Bose–Hubbard model on the strained honeycomb lattice at filling 1

Each site of the infinite strained honeycomb lattice (zigzag chains, joined by vertical bonds) holds any number of bosons, n = b†b. A site has 2 zigzag bonds and 1 vertical bond.
H = −Σ_zigzag K_ij − ½ Σ_vertical K_ij + Σ u_i, with K_ij = b_i†b_j + h.c. and u = 2n(n − 1).
Bound e, the lowest energy per site at mean density ⟨n⟩ = 1.

Bounds and percentage ranges are rounded outwards (lower ends down, upper ends up). Gaps and other percentages come from the printed numbers.

Anderson's bound writes H as a sum of overlapping cluster Hamiltonians h, each at least its lowest level. Single bonds need no chemical potential here. Each h conserves N = Σ n, so small N can be diagonalized (levels at or near the minimum are rounded down, to certified floors). For the tail of large N, h is bounded by a sum of one-site floors, since ±K_ij ≤ n_i + n_j.
A zigzag bond has h = −K₁₂ + 0.4(u₁ + u₂). On |1, 1⟩, |2, 0⟩ (symmetrized) it is [0, −2; −2, 1.6]. For N = 0…3 the lowest levels are 0, −1, −1.3541, −0.924. For whole n the floor is 0.8n² − 1.8n ≥ 0.6n − 1.6 on each end, so h ≥ 0.6N − 3.2, which is at least −0.8 from N = 4 on.
A vertical bond has 1/2 times the h of a zigzag bond.
So e ≥ −1.3541 + 1/2 × (−0.6771) ≥ −1.693.

For the star of bonds around a site, let h be 0.62u − 0.3n at the centre, plus the mean of 0.34u + 0.14n − K over its 2 zigzag neighbours, plus 0.04u + 0.14n − 0.25K for its vertical neighbour. For N = 0…8 the lowest levels are 0, −0.885, −1.267, −1.426, −1.4312, −1.316, −1.088, −0.749, −0.303. For whole n the floor is 1.24n² − 2.79n ≥ 0.38n − 1.93 on the centre, 0.34n² − 0.77n ≥ 0.38n − 0.94 on each of 2 tips and 0.08n² − 0.19n ≥ 0.38n − 1 on one tip, so h ≥ 0.38N − 4.81, which is at least −1.39 from N = 9 on. The stars add up to H with u replaced by u − 0.02n, so e ≥ 0.02 − 1.4312 ≥ −1.412.

Trial states bound e from above. The best Gutzwiller product of one-site states that was found has probabilities P(0), P(1), … ≈ 0.221, 0.574, 0.188, 0.016, 0.001, <0.001, … with |⟨b⟩| = 0.92. From its unrounded amplitudes, on-site energy 0.957 and hopping −2.125 give e ≤ −1.168. Products of clusters of 2 sites, holding 1/2 of the zigzag bonds, give −1.200. Those of 4 sites, holding 3/4 of the zigzag bonds, give −1.222.

In the table, a cluster's bonds first have equal weights within a class, each with its share of its ends. Then each u, n and bond gets its own weight. The chemical potential is optimized for every entry. Sectors up to the listed N are certified one by one, on symmetric states, which hold the lowest level by Perron–Frobenius. A double star is a bond and every bond that touches it. Gaps from the reweighted bounds to −1.222 are relative to T = 2.13, the size of the hopping energy in the cluster product.
clusters | sites | N ≤ | states in the largest sector | e ≥ (equal) | e ≥ (reweighted) | gap | seconds
bonds | 2, 2 | 24 | 13 | −1.693 | −1.693 | 22% | 0.2
stars | 4 | 8 | 95 | −1.422 | −1.411 | 8.9% | 0.2
double stars | 6, 6 | 15 | 7752 | −1.373 | −1.349 | 6.0% | 4
hexagons | 6 | 12 | 1596 | −1.383 | −1.382 | 7.5% | 0.3

Once averaged over the lattice's symmetries, a state has the same ⟨n⟩, ⟨u⟩ and ⟨K⟩ throughout each class, and reweighting exploits that. The optimum of the equally weighted double stars has these uncertified averages (leaving out a cluster whose bonds' best weights are nearly 0, where any missing share lies):
part | averages | its best share of the class's u or K
α: 2 sites of degree 3 | ⟨n⟩ = 1.00, ⟨u⟩ = 0.87 | 0.76
β: 2 sites of degree 1 | ⟨n⟩ = 0.99, ⟨u⟩ = 0.70 | 0.07
γ: 2 sites of degree 1 | ⟨n⟩ = 1.01, ⟨u⟩ = 0.78 | 0.17
1 zigzag bond α–α | ⟨K⟩ = 1.70 | 0.49
2 vertical bonds α–β | ⟨K⟩ = 1.71 | 0.99
2 zigzag bonds α–γ | ⟨K⟩ = 1.79 | 0.51
After reweighting, ⟨u⟩ = 0.84 on sites, ⟨K⟩ = 1.76 on zigzag bonds and ⟨K⟩ = 1.70 on vertical bonds. Leaving the weights of n, of u or of the bonds unoptimized gives −1.354, −1.367 or −1.367. With all weights free, also making equivalent sites agree on every P(n) up to n = 4 adds nothing visible. Thus −1.349 ≤ e ≤ −1.222, and the Gutzwiller bound is too high by 2.5% to 8.5% of T.

With the hopping scaled by s, using reweighted hexagons:
s | e ≥ | Gutzwiller e ≤ | its largest |⟨b⟩|
1/4 | −0.099 | 0.000 | 0
1/2 | −0.401 | −0.216 | 0.78
3/4 | −0.856 | −0.657 | 0.88
5/4 | −1.941 | −1.713 | 0.94
3/2 | −2.517 | −2.277 | 0.96
2 | −3.698 | −3.440 | 0.97
As e is concave in s, the true hopping energy at s = 1 is at least (−3.698 + 1.222)/1 = −2.476 and at most (−1.222 + 0.401)/0.5 = −1.642.